Zero-point energy of singlet HPbBr with the exact kinetic energy

In singlet HPbBr, let ρ₁ and ρ₂ be the vectors from the central Pb to H and Br, in units of 1.861 and 2.644 Å, and θ the angle between them. Put uᵢ = 1/|ρᵢ|, zᵢ = 1 − uᵢ and d = cos θ + 0.068. With the commonest isotopes and the centre of mass removed, in cm⁻¹,

H = −4.83∇₁² − 0.03056∇₂² − (0.153∇₁ + 0.1077∇₂)² + V₁ + V₂ + (4.83u₁² + 0.03056u₂²)(2760d² + 580d³) + W,
V₁ = 130000z₁² − 35000z₁³ + 10000z₁⁶,
V₂ = 242000z₂² − 548000z₂³ + 1×10⁸ z₂⁶,
W = 8300z₁z₂ + 6700z₁u₁d − 3300z₂u₁d.

The potential was fitted to B3LYP/def2-TZVPP gradients near equilibrium, except for the sixth powers, which were added to keep each Vᵢ above most of its quadratic term. The rounded numbers define H. Bound the lowest of its levels E₀ ≤ E₁ ≤ … with zero angular momentum. All claims are about this model, not about experiment.

Bounds, including any figure marked "at least", are rounded outwards (lower ones down, upper ones up), and the coefficients of inequalities in the safe direction. Gaps and percentages come from the printed bounds.

Three steps lead to a solvable operator below H. The term with the sum of gradients is the central Pb atom's kinetic energy, which is nonnegative and is dropped. By Sturm's theorem V₁ ≥ 104000z₁² and V₂ ≥ 196000z₂². And completing squares, 8300z₁z₂ ≥ −999z₁² − 17300z₂², 6700z₁u₁d ≥ −7880z₁² − 295·4.83u₁²d² and −3300z₂u₁d ≥ −1920z₂² − 295·4.83u₁²d²; the bend on the other bond is lowered by the same 590d², to match.

At zero angular momentum ψ depends only on the lengths ρᵢ and on c = cos θ, and on ρ₁ρ₂ψ each −∇ᵢ² acts as −∂²/∂ρᵢ² + uᵢ²L², with L² = −∂_c(1 − c²)∂_c. What is left therefore separates, since both bonds see the same angular operator L² + 2170d² + 580d³. Its lowest levels λ are at least 45.66 and 137.25, as found in Legendre polynomials with the potential among high degrees replaced by its minimum.

Each bond is then a Kratzer problem k(−∂²/∂ρ² + λu²) + Dz², with levels D(1 − g/n²) for g = D/k and n = v + ½ + √(g + λ + ¼), v = 0, 1, …. For Pb–H, k = 4.83 and D = 104000 − 999 − 7880 = 95121, so g ≈ 19693.8 and the lowest has n − √g ≈ 0.663478 and an energy of at least 893.09. For Pb–Br, k = 0.03056 and D = 196000 − 17300 − 1920 = 176780, so g ≈ 5784690 and the lowest has n − √g ≈ 0.509544 and an energy of at least 74.88. Adding the two bonds' energies at the same λ, for quanta (v₁, v₂, angular), gives E₀ ≥ 967.97 from (0, 0, 0), E₁ ≥ 1114.78 from (0, 1, 0), E₂ ≥ 1261.42 from (0, 2, 0) and E₃ ≥ 1404.41 from (0, 0, 1) (100 ms).

That bound on E₀ is 171.5 under the best upper bound below, or 15% of E₀. In the best trial state below (uncertified), the central atom's kinetic energy accounts for 16.6 of it, the lowered stretching curves for 87.9 and the cross terms for 57.0; the other 10 is gained by relaxing the state.

Temple's inequality needs a bound on E₁ above E₀ ≈ 1139.5, and 1114.78 is below it. Call the separable operator H₀. The levels of H₀ + t(H − H₀) rise with t, so a lower bound at one t holds at all larger t, and for H. If at some t a level's Ritz value is under the known bound on the next, Lehmann's method bounds that level and all lower ones from below. Starting from the separable state (0, 2, 0), with 520 functions (29 s):

t | known | Ritz value of the level beneath, at this t | new bounds
0.6 | E₂ ≥ 1261.42 | 1252.6 | E₁ ≥ 1252.5

Now take ρ₁^164.5 exp(−164ρ₁) ρ₂^2397.7 exp(−2396ρ₂) (1 − cos θ)^28(1 + cos θ)^24 times a polynomial in ρ₁, ρ₂ and cos θ. All integrals are rational multiples of its norm (4.5 s). The Ritz energy ε is an upper bound, and with E₁ ≥ 1252.5 and the variance σ², Temple's lower bound is ε − σ²/(1252.5 − ε), provided that the denominator is positive.

degree | functions | ε | σ² | Temple's bound | gap/E₀
0 | 1 | 1141 | 1921 | 1123 | 1.6%
2 | 10 | 1139.7 | 367.2 | 1136.3 | 0.30%
4 | 35 | 1139.458 | 6.277 | 1139.402 | 0.0049%
6 | 84 | 1139.4558 | 0.6241 | 1139.4502 | 0.00049%
8 | 165 | 1139.45555 | 0.05845 | 1139.45502 | 4.7×10⁻⁵%
10 | 286 | 1139.45554 | 0.007429 | 1139.45546 | 7.0×10⁻⁶%

So 1139.45546 ≤ E₀ ≤ 1139.45554 for singlet HPbBr. The harmonic frequencies of this H are 1589.4, 509.4 and 201.8, and half their sum, 1150.3, is too high by at least 10. The best state has ⟨z₁⟩ = 0.00932, ⟨z₂⟩ = 0.000940 and ⟨d⟩ = −0.0055, uncertified.

Gaps and ratios use the printed bounds unless stated. Intermediate decimals and uncertified values are each rounded from full precision. The final lower bound is the row of degree 10.